Slowest relaxation of a stirred mixture of 4 species

N particles react by
2A ⇌ A + B, k = 4 forward, 2 back
2A ⇌ 2B, k = 4 forward, 1 back
A + B ⇌ 2B, k = 2 forward, 1 back
A + C ⇌ B + C, k = 2 forward, 1 back
A + D ⇌ B + D, k = 2 forward, 1 back
B + D ⇌ 2C, k = 6 forward, 4 back
at rates k·nn′/N, or k·n(n − 1)/N for like reactants. Bound the master equation's least nonzero decay rate Δ, over all compositions, as N → ∞.

All bounds are rounded outwards (lower ones down, upper ones up). The percentage width comes from the printed bounds.

Write dp/dt = −Hp/N. Detailed balance holds at A:B:C:D = 1:2:3:3, so H is similar to a sum of positive terms hᵢⱼ, one for each pair of particles. It conserves n(C) + 2n(D). Two particles: H = [[16,−2,−2], [−8,4,−2], [−8,−2,4]] on AA,AB,BB; H = [[2,−1], [−2,1]] on AC,BC; H = [[2,−1,0], [−2,7,−8], [0,−6,8]] on AD,BD,CC; and H = 0 on any other pair. So a pair term has norm 18.

Upper bounds. The fractions obey a′ = −12a² − 2ac − 2ad + 3b² + bc + bd, b′ = 12a² + 2ac + 2ad − 3b² − bc − 7bd + 4c², c′ = 12bd − 8c², d′ = −6bd + 4c². Near an equilibrium, linear observables are eigenfunctions up to an error of order 1/√N, so each nonzero eigenvalue x of the linearized dynamics is at least Δ. Among the species present, its matrix is minus the Jacobian. For absent species it is instead minus the rate matrix of one such particle in that background, which counts as lost when a reaction leaves two of them. A search for equilibria with low x gave these examples. By composition A:B:C:D,
0:0:0:1 has [[2,−1,0,0], [−2,7,0,0], [0,0,0,0], [0,0,0,0]], x²(x² − 9x + 12) = 0, so Δ ≤ (9 − √33)/2 ≤ 1.62772.
1:2:0:0 has [[8,−4,0,0], [−8,4,0,0], [0,0,0,0], [0,0,0,4]], x²(x − 4)(x − 12) = 0, so Δ ≤ 4.
1:2:18:108 has [[92,−46,0,0], [−92,262,−48,4], [0,−432,96,−8], [0,216,−48,4]]/43, x²(1849x² − 19522x + 33672) = 0, so Δ ≤ 2.172.
1:2:3:3 has [[12,−6,0,0], [−12,12,−8,4], [0,−12,16,−8], [0,6,−8,4]]/3, x²(3x² − 44x + 144) = 0, so Δ ≤ (22 − 2√13)/3 ≤ 4.930.
1:2:6:12 has [[20,−10,0,0], [−20,34,−16,4], [0,−48,32,−8], [0,24,−16,4]]/7, x²(49x² − 630x + 1560) = 0, so Δ ≤ (45 − √465)/7 ≤ 3.349.

Lower bounds. H² sums products of pair terms that coincide (≥ 0), share one particle (T) or are disjoint (R ≥ 0). If T + tR ≥ κH for n particles and some fixed t, averaging over the n-subsets of N particles gives T + tR(n − 3)/(N − 3) ≥ κH(N − 2)/(n − 2). For large N the left side is at most H², so Δ ≥ κ/(n − 2). For n = 3, κ is the least generalized eigenvalue away from the zero mode. On the classes of connected states on which H acts:
AAA,AAB,ABB,BBB: H = [[48,−4,−2,0], [−24,24,−6,−6], [−24,−12,12,−6], [0,−8,−4,12]], T = [[1584,−192,−60,36], [−1152,432,−72,−72], [−720,−144,180,−72], [288,−96,−48,108]], κ³ − 57κ² + 900κ − 4104 = 0, κ = 8.232
AAC,ABC,BBC: H = [[20,−3,−2], [−12,7,−4], [−8,−4,6]], T = [[152,−34,−4], [−136,56,−22], [−16,−22,26]], (13κ − 54)(κ − 9) = 0, κ = 54/13
AAD,ABD,ACC,BBD,BCC: H = [[20,−3,0,−2,0], [−12,13,−8,−4,0], [0,−6,12,0,−2], [−8,−4,0,18,−8], [0,0,−4,−12,10]], T = [[152,−46,16,−28,16], [−184,128,−80,−82,40], [48,−60,76,48,−38], [−112,−82,64,218,−104], [96,60,−76,−156,86]], 121κ⁴ − 3444κ³ + 29757κ² − 74430κ + 2232 = 0, κ = 0.03035
ACD,BCD,CCC: H = [[4,−2,0], [−4,8,−24], [0,−6,24]], T = [[12,−12,24], [−24,114,−408], [12,−102,384]], κ² − 19κ + 45 = 0, κ = (19 − √181)/2
ADD,BDD,CCD: H = [[4,−2,0], [−4,14,−8], [0,−12,8]], T = [[12,−18,8], [−36,102,−56], [24,−84,48]], κ² − 9κ + 12 = 0, κ = (9 − √33)/2
So Δ ≥ 0.0303.
For n = 4, t = 1, κ is the least generalized eigenvalue away from the zero mode. On the worst classes of connected states on which H acts:
AAAD,AABD,AACC,ABBD,ABCC,BBBD,BBCC: H = [[54,−5,0,−2,0,0,0], [−30,35,−8,−8,0,−6,0], [0,−6,32,0,−4,0,−2], [−24,−16,0,28,−8,−9,0], [0,0,−16,−12,18,0,−6], [0,−8,0,−6,0,33,−8], [0,0,−8,0,−6,−18,16]], T + R = [[2232,−332,32,−88,16,48,0], [−1992,1128,−416,−318,88,−228,64], [144,−312,728,96,−146,72,−36], [−1056,−636,256,798,−248,−426,112], [288,264,−584,−372,354,216,−160], [384,−304,128,−284,96,930,−272], [0,192,−144,168,−160,−612,292]], κ = 4.209
AACD,ABCD,ACCC,BBCD,BCCC: H = [[24,−4,0,−2,0], [−16,16,−24,−6,0], [0,−6,30,0,−3], [−8,−6,0,20,−24], [0,0,−6,−12,27]], T + R = [[344,−100,72,−28,48], [−400,350,−744,−160,192], [72,−186,708,72,−162], [−112,−160,288,500,−768], [96,96,−324,−384,690]], 139κ⁴ − 10286κ³ + 260968κ² − 2637402κ + 8621244 = 0, κ = 6.324
AADD,ABDD,ACCD,BBDD,BCCD,CCCC: H = [[24,−4,0,−2,0,0], [−16,22,−8,−6,0,0], [0,−12,14,0,−3,0], [−8,−6,0,32,−8,0], [0,0,−6,−24,17,−48], [0,0,0,0,−6,48]], T + R = [[344,−118,24,−52,16,0], [−472,434,−168,−256,64,0], [144,−252,180,144,−78,96], [−208,−256,96,836,−272,384], [192,192,−156,−816,570,−2400], [0,0,24,144,−300,1920]], κ = 3.744
ACDD,BCDD,CCCD: H = [[6,−3,0], [−6,15,−24], [0,−12,24]], T + R = [[36,−42,48], [−84,330,−576], [48,−288,528]], κ² − 28κ + 116 = 0, κ = 14 − 4√5
ADDD,BDDD,CCDD: H = [[6,−3,0], [−6,21,−8], [0,−18,8]], T + R = [[36,−54,16], [−108,306,−112], [72,−252,96]], κ² − 18κ + 48 = 0, κ = 9 − √33
So Δ ≥ 1.62771.

Lower bounds on Δ as n grows. Knabe's version uses only the n-particle gap ε and the pair term's norm, and the other columns are κ/(n − 2):
n | largest matrix | gap ε of H ≥ | Knabe (ε − 18)/(n − 2) | t = 0 | t = 1 | t = 100 | seconds
3 | 5 | 4.455 | none | 0.0303 | 0.0303 | 0.0303 | 0.04
4 | 7 | 6.263 | none | 1.45 | 1.62771 | 1.62771 | 0.06
5 | 9 | 8 | none | 1.62771 | 1.62771 | 1.62771 | 0.07
7 | 15 | 11.37 | none | 1.62771 | 1.62771 | 1.62771 | 0.1
10 | 26 | 16.35 | none | 1.62771 | 1.62771 | 1.62771 | 0.2
15 | 51 | 24.56 | 0.504 | 1.62771 | 1.62771 | 1.62771 | 0.4
25 | 126 | 40.89 | 0.995 | 1.62771 | 1.62771 | 1.62771 | 2

So 1.62771 ≤ Δ ≤ 1.62772, a width of under 0.001% of the upper bound. A worst state (uncertified) at n = 25, t = 100 has mean composition 4:<1:<1:96%, against 0:0:0:100% for the best equilibrium above.